The first gap of a non-separable two-dimensional optical lattice, without searching the zone

An atom in the infinite continuum has H = −(∂x² + ∂y²) + V, of period 2π in each coordinate, with

V = −C₁ − C₂ − 0.2 C₃ + 0.4 C₄ − 0.5 C₅
C₁ = cos x
C₂ = cos y
C₃ = cos 2x
C₄ = cos x cos y
C₅ = cos 2x cos 2y

All quantities are dimensionless, and Eₙ(k) is the nth Bloch level. Bound Δ = min E₂(k) − max E₁(k).

Bounds are rounded outwards (lower ones down, upper ones up). Percentages and bounds on Δ come from the printed numbers.

First compare with separable potentials. For factors in [−1, 1], a product falls short of 1 by at most the sum of their shortfalls, and is at most the mean of their squares. Both bounds are exact at the origin:

−1 + cos x + cos y ≤ C₄ ≤ 1/2 + (1/4) cos 2x + (1/4) cos 2y
−1 + cos 2x + cos 2y ≤ C₅ ≤ 1/2 + (1/4) cos 4x + (1/4) cos 4y
V ≥ V₋ = −0.65 − 0.6 cos x − 0.2 cos 2x − 0.125 cos 4x − 0.6 cos y − 0.125 cos 4y
V ≤ V₊ = 0.7 − cos x − 0.6 cos 2x − cos y − 0.4 cos 2y

Their bands are sums of one-dimensional bands, whose edges are periodic or antiperiodic levels. Leaving out the constants:

axis | V₋: band 1 starts above | V₋: band 2 starts above | V₊: band 1 ends below
x | −0.185 | 0.523 | −0.512
y | −0.159 | 0.497 | −0.448

So E₁ ≤ 0.7 − 0.512 − 0.448 = −0.26 and, exciting along y, E₂ ≥ −0.65 − 0.185 + 0.497 = −0.338. These bounds overlap, so they don't decide whether there is a gap.

Next put walls at x, y = ±π. Every Bloch state is allowed by free (Neumann) walls, and every state within hard (Dirichlet) walls obeys any Bloch condition. So at all k, E₂ is at least the second free level N₂, and E₁ at most the first hard level D₁. The box's states separate by parity. Term by term V ≥ −(1×1 + 1×1 + 0.2×1 + 0.4×1 + 0.5×1) = −3.1, and subdividing the cell proves V ≥ v = −2.31.

The factor cosⁿ(x/2) vanishes on the walls, and has ⟨−∂x²⟩ = n²/(8n − 4) and ⟨cos hx⟩ = n!²/[(n − h)!(n + h)!]. The product with n = 2 and 2 has kinetic energy 1/3 + 1/3, and ⟨C₁⟩ = 2/3, ⟨C₂⟩ = 2/3, ⟨C₃⟩ = 1/6, ⟨C₄⟩ = 4/9 and ⟨C₅⟩ = 1/36. So D₁ ≤ −0.536, which with the bound from V₋ gives Δ ≥ 0.198.

N₂ is the least of the second all-even free level and the other parities' lowest ones. To see how one is bounded, take the lowest that is odd only in y.

function | kinetic energy t | mean square
f₁ = sin(y/2) | 0.25 | 1/2
f₂ = cos x sin(y/2) | 1.25 | 1/4
f₃ = sin(3y/2) | 2.25 | 1/2
f₄ = cos x sin(3y/2) | 3.25 | 1/4
f₅ = cos 2x sin(y/2) | 4.25 | 1/4
f₆ = cos 2x sin(3y/2) | 6.25 | 1/4
f₇ = cos x sin(5y/2) | 7.25 | 1/4
f₈ = cos 3x sin(y/2) | 9.25 | 1/4
f₉ = cos 2x sin(5y/2) | 10.25 | 1/4
f₁₀ = cos 3x sin(3y/2) | 11.25 | 1/4
f₁₁ = cos 3x sin(5y/2) | 15.25 | 1/4

C₁f₁ = f₂
C₂f₁ = −(1/2) f₁ + (1/2) f₃
C₃f₁ = f₅
C₄f₁ = −(1/2) f₂ + (1/2) f₄
C₅f₁ = −(1/2) f₆ + (1/2) f₉
Vf₁ = 0.5 f₁ − 1.2 f₂ − 0.5 f₃ + 0.2 f₄ − 0.2 f₅ + 0.25 f₆ − 0.25 f₉
C₁f₂ = (1/2) f₁ + (1/2) f₅
C₂f₂ = −(1/2) f₂ + (1/2) f₄
C₃f₂ = (1/2) f₂ + (1/2) f₈
C₄f₂ = −(1/4) f₁ + (1/4) f₃ − (1/4) f₅ + (1/4) f₆
C₅f₂ = −(1/4) f₄ + (1/4) f₇ − (1/4) f₁₀ + (1/4) f₁₁
Vf₂ = −0.6 f₁ + 0.4 f₂ + 0.1 f₃ − 0.375 f₄ − 0.6 f₅ + 0.1 f₆ − 0.125 f₇ − 0.1 f₈ + 0.125 f₁₀ − 0.125 f₁₁

Orthogonal to f₁ and f₂, H ≥ t + v ≥ 2.25 − 2.31 = −0.06. So E = −0.36 is a lower bound if the Schur complement of H − E on f₁ and f₂ is nonnegative. Each other function lowers that by at most the product of its couplings over t + v − E, which leaves 1/2 × [[a, b], [b, c]], with
a = 1.11 − 0.25/0.3 − 0.02/1.3 − 0.02/2.3 − 0.03125/4.3 − 0.03125/8.3 ≥ 0.241
c = 1.005 − 0.01/0.3 − 0.0703125/1.3 − 0.18/2.3 − 0.005/4.3 − 0.0078125/5.3 − 0.005/7.3 − 0.0078125/9.3 − 0.0078125/13.3 ≥ 0.834
|b| = |−0.6 + 0.05/0.3 + 0.0375/1.3 − 0.06/2.3 − 0.0125/4.3| ≤ 0.434
As a > 0 and ac ≥ b², this level is at least −0.36. That is no better than the −0.338 from V₋.

In large bases of sines and cosines, Ritz's method and a Schur complement, with V ≥ −2.31 on the omitted functions, give:

walls | first function | its energy | lowest level | second level
free | 1 | 0 | [−0.676, −0.675] | [0.652, 0.653]
free | sin(y/2) | 0.75 | [0.12560, 0.12561] | –
free | sin(x/2) | 0.75 | [0.193, 0.194] | –
free | sin(x/2) sin(y/2) | 1.6 | [1.206, 1.207] | –
hard | cos(x/2) cos(y/2) | −0.4 | [−0.58398, −0.58397] | –

So N₂ ≥ 0.12560, from the sin(y/2) level, D₁ ≤ −0.58397, and Δ ≥ 0.70957. Conversely, E₂ ≤ 0.12561 at k = (0, 1/2) and E₁ ≥ −0.58398 at (1/2, 1/2), so Δ ≤ 0.70959. Reflected in the walls, a box's states are Bloch states, and here the walls lose nothing within the precision. Smaller bases, with at least one function for each level, fall short of that upper bound on Δ as follows.

kinetic energy up to | free functions | N₂ ≥ | D₁ ≤ | Δ ≥ | relative shortfall | time
1 | 6 | −1.43 | −0.39 | −1.04 | 247% | 88 ms
2.5 | 13 | 0.03 | −0.56 | 0.59 | 17% | 0.1 s
5 | 22 | 0.122 | −0.570 | 0.692 | 2.5% | 93 ms
10 | 39 | 0.1249 | −0.5822 | 0.7071 | 0.35% | 95 ms
20 | 71 | 0.12560 | −0.58396 | 0.70956 | 0.0042% | 0.1 s

Moving one pair of walls to 0 and 2π gives N₂ ≥ −0.635 and D₁ ≤ 0.22 for x; N₂ ≥ −0.628 and D₁ ≤ 0.15 for y. Each of these fails to separate the bands.